Temple's bound for H₈⁷⁺ as a hexagonal bipyramid

Nuclei 1–6 (charge 1) are at height z = 0, 2 from the z axis, at azimuths 0°, 60°, …, 300°; nucleus 7 (charge 1) is at (0,0,2); nucleus 8 (charge 1) is at (0,0,−2). They are held fixed. An electron in ℝ³, at distances r₁, …, r₈ from them, has H = −½Δ − 1/r₁ − … − 1/r₈ in atomic units. We enclose its ground energy E from a trial function's mean ⟨H⟩ and variance σ².

Bounds are rounded outwards (lower ones down, upper ones up), and gaps come from the printed numbers. Each basis's ⟨H⟩ and Eckart's numerator are rounded up, and ρ and Eckart's denominator down.

The point group D₆h makes the sites within {1–6} and {7,8} equivalent. The distances, which the sums use unrounded, are
site | to 1 | to 2 | to 3 | to 4 | to 5 | to 6 | to 7 | to 8 | others' charge/distance, summed | ⟨H⟩ in its 1s orbital
1 | 0 | 2 | 3.46 | 4 | 3.46 | 2 | 2.83 | 2.83 | 2.53 | −2.97
7 | 2.83 | 2.83 | 2.83 | 2.83 | 2.83 | 2.83 | 0 | 4 | 2.37 | −2.84

The ground state has no node, so the group leaves it unchanged, and all trial functions below are invariant too. If ρ is at most the next level of that symmetry, then ⟨(H−E)(H−ρ)⟩ ≥ 0, so E ≥ ⟨H⟩ − σ²/(ρ − ⟨H⟩) once ⟨H⟩ < ρ. Birman–Schwinger with N Sturmian shells on each of the 8 sites and a bounded tail certifies these floors under the first three such levels:
N | lowest | second | third | time
2 | −5.61 | −5.56 | −4.26 | 20 ms
4 | −3.64 | −3.03 | −2.55 | 10 ms
6 | −3.54 | −2.68 | −2.29 | 20 ms
8 | −3.53 | −2.63 | −2.27 | 30 ms
12 | −3.53 | −2.61 | −2.27 | 0.1 s
20 | −3.519 | −2.603 | −2.262 | 2.3 s
So take ρ = −2.61.

As a first trial function u, add up
10e^(−0.5rᵢ²) + 6e^(−3rᵢ²) for i = 1–6;
8e^(−0.5rᵢ²) + 3e^(−3rᵢ²) for i = 7,8.
With T = −½Δ and V = T − H, normalized u has ⟨T⟩ = 0.433, ⟨V⟩ = 3.800, ‖Tu‖² = 0.769, 2⟨Tu,Vu⟩ = 4.470 and ⟨V²⟩ = 15.515. So ⟨H⟩ is in [−3.368, −3.367] and σ² = ‖Hu‖² − ⟨H⟩² ≈ 0.769 − 4.470 + 15.515 − 11.338, from unrounded integrals, is at most 0.476, which gives E ≥ −3.368 − 0.476/0.757 ≥ −4.00.

Now give each site Gaussians with exponents 0.025×2.5ʲ, j = 0–31 for s, 1–10 for p, 1–6 for d and 2–4 for f, and keep their combinations of that symmetry; the interval integrals take 11 s. Temple uses the Ritz vector, and Lehmann's bound is Temple's maximized over the basis, which grows in j or in angular momentum, whichever gives the smaller σ². The split is the percentage of σ² within 0.12 of a site, from 0.12 to 1.2, and beyond 1.2 (uncertified).
basis | size | ⟨H⟩ | σ² ≤ | split | Temple | Lehmann | its gap/(−E)
s, j≤3 | 8 | −3.344 | 0.575 | 26/48/26 | −4.13 | −4.07 | 21%
sp, j≤3 | 14 | −3.469 | 0.338 | 37/50/13 | −3.87 | −3.82 | 10%
sp, j≤6 | 26 | −3.506 | 0.209 | 75/14/11 | −3.74 | −3.70 | 5.5%
sp, j≤10 | 42 | −3.5075 | 0.0669 | 53/12/35 | −3.583 | −3.573 | 1.9%
spd, j≤10 | 60 | −3.5179 | 0.0348 | 97/2/1 | −3.557 | −3.552 | 0.97%
spd, j≤15 | 70 | −3.51795 | 0.00455 | 81/8/11 | −3.5230 | −3.5224 | 0.13%
spd, j≤20 | 80 | −3.51795 | 0.00137 | 37/27/36 | −3.5195 | −3.5191 | 0.033%
spdf, j≤20 | 89 | −3.518059 | 0.000382 | 94/3/3 | −3.51848 | −3.51847 | 0.012%
spdf, j≤25 | 99 | −3.5180590 | 5.95×10⁻⁵ | 65/18/17 | −3.518125 | −3.518121 | 0.0018%
spdf, j≤31 | 111 | −3.5180590 | 2.53×10⁻⁵ | 18/42/40 | −3.518087 | −3.518084 | 0.00071%
In the last row Temple's bound is 2.53×10⁻⁵/0.908 ≈ 2.8×10⁻⁵ under ⟨H⟩, and beats the Sturmian floor −3.519.

Raising the top exponent from 238 to 23283 divides σ² by 7.6 and lifts Temple's bound by 0.034, while the unrounded ⟨H⟩ moves by 5×10⁻⁶. A missing cusp costs variance in proportion to (charge × ψ)² at the site. The best ψ has |ψ| = 0.21 at {1–6} and |ψ| = 0.15 at {7,8}, which, counting every site, predicts shares of 85% and 15%; within 0.12 of the sites, the row spd, j≤10 has 86% and 14%.

Leaving out some of the 111 functions moves the two unrounded bounds as follows:
left out | ⟨H⟩ rises by | Lehmann falls by
j>10 | 5.4×10⁻⁶ | 0.032
exponents up to 0.0625 | 1.1×10⁻⁶ | 5.5×10⁻⁶
p | 0.0025 | 0.014
d | 0.0032 | 0.0065
f | 0.00011 | 0.00053
those on {1–6} | 0.043 | 0.044
those on {7,8} | 0.0063 | 0.0027

The second level's floor from N = 2, −5.56, is under E itself and can't serve as ρ. With ρ = −3.03 from N = 4, Temple's last gap would be 5.2×10⁻⁵ in place of 2.8×10⁻⁵. Ignoring symmetry, ρ couldn't exceed the first excited level, about −3.095 (uncertified), which would widen the gap at least 2.1-fold. Lehmann's method with two levels under ρ = −2.27 gives E ≥ −3.518077. Its floor for the second level of this symmetry, with the second Ritz value, puts that level in [−2.60086, −2.60063], which is [0.91719, 0.91745] above E. By Eckart's inequality, at most (⟨H⟩ − E)/(ρ − E) ≤ 1.8×10⁻⁵/0.908 ≤ 2.0×10⁻⁵ of the last Ritz vector's squared norm lies outside the true state. Altogether −3.518077 ≤ E ≤ −3.518059.